Three different atoms in a one-dimensional trap

Atoms A, B and C of masses 3, 1 and 1 move on a continuous line, each in a harmonic trap with ħ = ω = 1. Pairs repel by gδ(x − x′), with g(AB) = 2, g(AC) = 10 and g(BC) = 3. E is the second level of odd parity of the internal motion, without the centre of mass's ½.

Bounds are rounded outwards (lower ones down, upper ones up). Gaps come from the printed numbers.

In mass-scaled coordinates this is a plane oscillator, where a pair of reduced mass μ makes a δ line of strength γ = g√μ: 2√(3/4) = 1.7321 for AB, 10√(3/4) = 8.6603 for AC and 3√(1/2) = 2.1213 for BC. Each ordering fills a wedge of angle φ, with cos²φ = (3/4) × (3/4)/3² = 1/16 (75.52°) for BAC, cos²φ = (3/4) × (1/2)/1² = 3/8 (52.24°) for ABC and cos²φ = (3/4) × (1/2)/1² = 3/8 (52.24°) for ACB. Free levels are 2, 2, 4, 4, 4, 4, 6, 6, …, and hard cores on all three pairs give 1 + 180°/52.24° in ABC, so 2 ≤ E ≤ 4.446.

In the free states with (1, 0) and (0, 1) quanta along and across AB, √π V = 1.7321 × [[1, 0], [0, 0]] + 8.6603 × [[1/16, 0.2421], [0.2421, 15/16]] + 2.1213 × [[3/8, −0.4841], [−0.4841, 5/8]] ≈ [[3.069, 1.070], [1.070, 9.445]], with eigenvalues 2.894 and 9.620, so first order estimates 2 + 9.620/√π = 7.428, beyond even the hard-core value.

Weinstein weakens each line by letting it act on only n Hermite modes. With G their free resolvent, each negative eigenvalue of 1/γ + G(ε) is a level lifted above ε. Take ε = 3.32 and the mode x exp(−x²/2), which leaves 1.82 for the motion across. On one line G = Γ(−0.66)/2Γ(−0.16) = 0.28345. Between lines whose directions differ by θ, √π G = Σⱼ C(2j, j) 4⁻ʲ cos²ʲ⁻¹θ (cos²θ − 2j sin²θ)/(2j + 2 − ε):
AB and AC, θ = 75.52°: √(1/16) × [−1/1.32 − (29/32)/0.68 − (177/2048)/2.68 − 0.00679/4.68 − 0.000497/6.68 + …], so the whole series gives G = −0.29960
AB and BC, θ = 52.24°: √(3/8) × [−1/1.32 − (7/16)/0.68 − (153/512)/2.68 − (1215/8192)/4.68 − 0.0667/6.68 + …], so G = −0.53867
AC and BC, θ = 180° − 52.24°: −√(3/8) × [−1/1.32 − (7/16)/0.68 − (153/512)/2.68 − (1215/8192)/4.68 − 0.0667/6.68 + …], so G = 0.53867.
On AB, AC and BC, 1/γ + G = [[0.57735 + 0.28345, −0.29960, −0.53867], [−0.29960, 0.11547 + 0.28345, 0.53867], [−0.53867, 0.53867, 0.47140 + 0.28345]], with eigenvalues −0.00033, 0.383 and 1.63. Of two free levels under 3.32, one can stay, so E ≥ 3.32. At 3.37, [[0.912, −0.311, −0.548], [−0.311, 0.450, 0.548], [−0.548, 0.548, 0.806]] lifts zero of two, too few.

Rayleigh–Ritz with polynomials in each wedge's polar coordinates gives upper bounds. Gaps are relative to the shift from 2, about 1.46.
n | trial functions | lower | upper | gap | time
1 | 6 | 3.32 | 4.09 | 53% | 70 ms
2 | 18 | 3.448 | 3.474 | 1.8% | 70 ms
4 | 60 | 3.45478 | 3.45542 | 0.044% | 90 ms
8 | 126 | 3.455326 | 3.455402 | 0.0052% | 0.11 s
16 | 270 | 3.455390 | 3.455402 | 0.00082% | 0.22 s
32 | 432 | 3.4553999 | 3.4554017 | 0.00012% | 0.60 s
So 3.4553999 ≤ E ≤ 3.4554017. Eight modes give 3.418 without AB (whose trial ⟨V⟩ is 0.037), 3.062 without AC (whose trial ⟨V⟩ is 0.103) and 3.024 without BC (whose trial ⟨V⟩ is 0.377).

The same methods enclose the other low levels of this symmetry.
level | free | bounds (lower at n = 8) | all cores hard
lowest | 2 | [2.894949, 2.894976] | 1 + 180°/75.52° ≈ 3.383 in BAC
third | 4 | [4.222199, 4.222203] | 1 + 180°/52.24° ≈ 4.446 in ACB
fourth | 4 | [4.821718, 4.821807] | 3 + 180°/75.52° ≈ 5.383 in BAC
fifth | 4 | [5.286052, 5.286056] | 1 + 360°/75.52° ≈ 5.767 in BAC
sixth | 4 | [5.37110, 5.37143] | 3 + 180°/52.24° ≈ 6.446 in ABC

Scaling all couplings:
g(AB), g(AC), g(BC) | lower at n = 16 | upper
0.2, 1, 0.3 | 2.4203298 | 2.4203304
1, 5, 1.5 | 3.1066483 | 3.1066552
4, 20, 6 | 3.807183 | 3.807195
20, 100, 30 | 4.2946087 | 4.2946126